A copper complex with 13 nuclei, in a field

An electron spin 1/2 has H = 80 Sᶻ + Σ A S·I (model values, MHz) with 8 × ³¹P (I = 1/2, A = 20), 4 × ¹H (I = 1/2, A = −10) and 1 × ⁶³Cu (I = 3/2, A = −40). Bound the lowest energy E at M = Sᶻ + Σ Iᶻ = −3, 0 and 4.

Bounds are rounded outwards (lower ones down, upper ones up), and the pieces' minima and the coefficients in Hψ/ψ are rounded down. Gains and percentages come from the printed bounds.

A star of bonds has no sign problem, so by Perron–Frobenius each group's total spin K is maximal in the lowest state, K = (4, 2, 3/2). Give each a piece A S·K + βSᶻ − μm, with m = Sᶻ + Kᶻ. These sum to H − μM if Σβ = 80 + 2μ, and then E ≥ μM + the sum of their minima. Their lower Breit–Rabi levels are −A/4 − μm − ½√(A²(K+½)² + 2Aβm + β²), or AK/2 ± β/2 − μm in the stretched states m = ±(K+½). With μ = 0, β = (80, 0, 0) gives E ≥ −85.157 − 10.000 − 30.000 = −125.157 at every M.

Barta's bound is E ≥ min Hψ/ψ for any ψ > 0, with the off-diagonal elements made negative. View a group as 2K qubits with n up, and take ψ = Π zⁿ. To the diagonal energy, flip-flops add −Σ|A|z(2K − n)/2 with the electron up, and −Σ|A|n/(2z) with it down.

M = −3. The basis state Sᶻ = −1/2, Kᶻ = (1, −2, −3/2) gives E ≤ −(80 + 20×1 + 10×2 + 40×3/2)/2 = −90. With μ = −7.7 the minima are:
  A = 20, β = 108.8, at m = 1/2: −5 + 3.85 − ½√(90² + 2176 + 108.8²) ≥ −75.503
  A = −10, β = −19.8, at m = −5/2 (stretched): −10 + 9.9 − 19.25 ≥ −19.350
  A = −40, β = −24.4, at m = −1: 10 − 7.7 − ½√(80² − 1952 + 24.4²) ≥ −33.209
So E ≥ −75.503 − 19.350 − 33.209 + 23.1 = −104.962. With z = (1.27, 0.218, 0.805), Hψ/ψ is at least:
  electron up, Σn = 4: −114.26 + 22.7n₁ − 3.91n₂ − 3.9n₃, least at (0, 4, 0): −129.9
  electron down, Σn = 5: −40 − 17.875n₁ − 17.936n₂ − 4.845n₃, least at (1, 4, 0): −129.619
So E ≥ −129.9 by Barta. Diagonalizing 31 states certifies [−104.8293, −104.8292], with ⟨Kᶻ⟩ ≈ (0.67, −1.94, −1.33).

M = 0. The basis state Sᶻ = −1/2, Kᶻ = (4, −2, −3/2) gives E ≤ −(80 + 20×4 + 10×2 + 40×3/2)/2 = −120. With μ = −5.88 the minima are:
  A = 20, β = 104.4, at m = 7/2: −5 + 20.58 − ½√(90² + 14616 + 104.4²) ≥ −76.093
  A = −10, β = −16.66, at m = −5/2 (stretched): −10 + 8.33 − 14.7 ≥ −16.370
  A = −40, β = −19.5, at m = −2 (stretched): −30 + 9.75 − 11.76 ≥ −32.010
So E ≥ −76.093 − 16.370 − 32.010 = −124.473. With z = (1.6, 1, 1), Hψ/ψ is at least:
  electron up, Σn = 7: −168 + 26n₁, least at (0, 4, 3): −168
  electron down, Σn = 8: −40 − 16.25n₁, least at (8, 0, 0): −170
So E ≥ −170 by Barta. Diagonalizing 40 states certifies [−124.4625, −124.4624], with ⟨Kᶻ⟩ ≈ (3.91, −1.98, −1.45).

M = 4. The basis state Sᶻ = −1/2, Kᶻ = (4, 2, −3/2) gives E ≤ −(80 + 20×4 − 10×2 + 40×3/2)/2 = −100. With μ = 5.4 the minima are:
  A = 20, β = 19, at m = 7/2: −5 − 18.9 − ½√(90² + 2660 + 19²) ≥ −76.629
  A = −10, β = 44, at m = 1/2: 2.5 − 2.7 − ½√(25² − 440 + 44²) ≥ −23.228
  A = −40, β = 27.8, at m = −2 (stretched): −30 − 13.9 + 10.8 ≥ −33.100
So E ≥ −76.629 − 23.228 − 33.100 + 21.6 = −111.357. With z = (3.2, 9.4, 1.3), Hψ/ψ is at least:
  electron up, Σn = 11: −482 + 42n₁ + 42n₂ + 6n₃, least at (8, 0, 3): −128
  electron down, Σn = 12: −40 − 13.125n₁ + 4.468n₂ + 4.615n₃, least at (8, 4, 0): −127.128
So E ≥ −128 by Barta. Diagonalizing 24 states certifies [−106.412, −106.411], with ⟨Kᶻ⟩ ≈ (3.87, 1.93, −1.34).

Each bound's distance from the upper end of E's enclosure, relative to that end's gain below the basis state. The last two bounds optimize a log ψ that is quadratic in the n's:
M | gain | pieces | Barta | quadratic, lower | quadratic, upper
−3 | 14.8292 | 0.90% | 169% | −104.8383 (0.061%) | −104.8291 (<0.01%)
0 | 4.4624 | 0.24% | 1020% | −124.96 (11%) | −124.4587 (0.083%)
4 | 6.411 | 77% | 337% | −107.92 (24%) | −106.384 (0.42%)